The inverse-distance sum at C in CCl⁺ from density matrices under an energy cap

CCl⁺ has a bond of 1.54 Å, with z pointing from C to Cl. Ĥ is the Coulomb Hamiltonian of 10 electrons (12 more are frozen) in 8 orbitals: 5σ² 6σ² 2π⁴ 7σ² of Hartree–Fock (RHF) in cc-pVTZ, and the 3 virtual combinations closest to the STO-3G space. Its rounded integrals define a finite-basis problem, not the continuum one. Energies are in mEh, with totals counted from E(RHF) = −496.936 Eh. The Fock levels are 5σ −1586 (70% on Cl), 6σ −1122 (65% on Cl), 2π −873 (84% on Cl), 7σ −836 (82% on C), 3π −211 (84% on C) and 8σ 149 (54% on C). Percentages are uncertified weights of orbitals on atoms and, below, of vectors in excitations i → a of the RHF determinant (only the largest are listed).

ψ is the lowest of 328 ¹A₁ states (in C₂v), and A is the inverse-distance sum at C, Σ1/r over the active electrons, with r measured from the C nucleus (in a₀⁻¹). Operators are projected on these states. Enclose ⟨A⟩ in ψ by semidefinite programs over the 352 elements of the one- and two-electron density matrices, given the electron number N, the spin S and an upper bound U on the energy. Bounds are rounded outwards. Widths are taken from the printed bounds; other table entries, intermediate steps and diagnostics use unrounded values.

The one-electron matrix of A has the rounded eigenvalues 0.257, 0.326 (×2), 0.437, 0.871 (×2), 0.896, 1.057. Filling the unrounded ones from either end with 5 pairs gives A₋ = 4.43 ≤ A ≤ A₊ = 8.27. Shell by shell, RHF gives 2×0.5425 (5σ) + 2×0.5606 (6σ) + 4×0.3956 (2π) + 2×0.7659 (7σ) ≈ 5.320. Every state has ⟨O†O⟩ ≥ 0 for O ~ aa (D), a†a† (Q) and a†a (G), and ⟨O†O + OO†⟩ ≥ 0 for aaa (T1) and a†aa (T2). For O ~ a†a that keep its spin and spatial symmetry, the eigenstate ψ also obeys 8 Brillouin equations ⟨[Ĥ, O]⟩ = 0 (B) and, being the lowest, stability, ⟨[O†, [Ĥ, O]]⟩ ≥ 0 (St). So ⟨A⟩ lies between the extremes of A over all density matrices that pass these tests and have ⟨Ĥ⟩ ≤ U; no gap is needed. With U = −90.53, from full CI, verified dual solutions give these intervals, whose widths are in units of 0.0543, the distance from RHF's 5.3202 to the uncertified true 5.3745:
conditions | largest block | seconds | energy ≥ | ⟨A⟩ | width
D and occupations ≤ 2 | 16 | 0.37 | −4946 | [4.43, 7.50] | 57
DQ | 16 | 0.47 | −479 | [5.06, 6.41] | 25
DQG | 24 | 1.2 | −99.1 | [5.28, 5.48] | 3.7
DQG + B | 24 | 1.0 | −99.1 | [5.348, 5.421] | 1.3
DQG + T1 + T2 | 160 | 26 | −91.06 | [5.352, 5.399] | 0.87
DQG + T1 + T2 + B | 160 | 28 | −91.06 | [5.367, 5.384] | 0.31

B removes 64% of the DQG width. It cannot raise the energy bound, since the relaxed set is closed under orbital rotations. T1 and T2 take the distance from that bound to U from 8.57 to 0.53, for which a square-root law predicts a width of 0.2×√(0.53/8.57) ≈ 0.050; it is 0.047. Keeping occupations between 0 and 2, DQG + B gives [5.342, 5.427] without D, [5.33, 5.50] without Q and [5.31, 6.31] without G.

On states of this N and S, with the squares O†O sorted by O's spin, the DQG certificates read, with rounded multipliers, A − 5.28 ⪰ 0.00548(U − Ĥ) + squares, whose mean in ψ includes 62% from singlet G, 14% from triplet G and 13% from singlet Q; and 5.48 − A ⪰ 0.00563(U − Ĥ) + squares, whose mean in ψ includes 66% from singlet G, 14% from singlet Q and 11% from triplet G. DQG's extreme one-electron density matrices (uncertified) differ most in:
element | of A | at the minimum | in ψ | at the maximum
2π–3π | 0.182 | 0.006 | 0.069 | 0.137
6σ–8σ | 0.208 | −0.045 | 0.002 | 0.038
5σ–8σ | 0.175 | −0.044 | −0.015 | 0.007
7σ–8σ | 0.148 | −0.081 | −0.063 | −0.043
The minimum has |⟨[Ĥ, O]⟩| = 140 for the rotation of 6σ into 8σ, and a violated doublet T2 condition, led by a†(3π) a(3π) a(3π). The maximum has |⟨[Ĥ, O]⟩| = 140 for the rotation of 6σ into 8σ, and a violated doublet T2 condition, led by a†(2π) a(2π) a(3π).

Looser caps give these intervals, beside the extremes over genuine states under the same cap:
cap U | all ¹A₁ states (uncertified) | DQG | DQG + B | DQG + B + St
none | – | [4.43, 8.27] | [4.94, 8.23] | [5.20, 6.90]
0 (RHF) | [5.08, 5.69] | [5.06, 5.72] | [5.28, 5.54] | [5.28, 5.54]
−82.4 (CISD) | [5.28, 5.47] | [5.25, 5.52] | [5.33, 5.44] | [5.33, 5.44]
−90.53 (full CI) | [5.3721, 5.3769] | [5.28, 5.48] | [5.348, 5.421] | [5.348, 5.421]

Under the RHF and CISD caps, DQG + B gives a narrower interval than perfect knowledge of which density matrices belong to states would. With no cap, B and St leave 44% of DQG's interval, and B alone 86%. The RHF value, 5.3202, is first excluded by DQG + B, and DQG + T1 + T2 + B proves that correlation in this space raises ⟨A⟩ by 0.046 to 0.064 a₀⁻¹.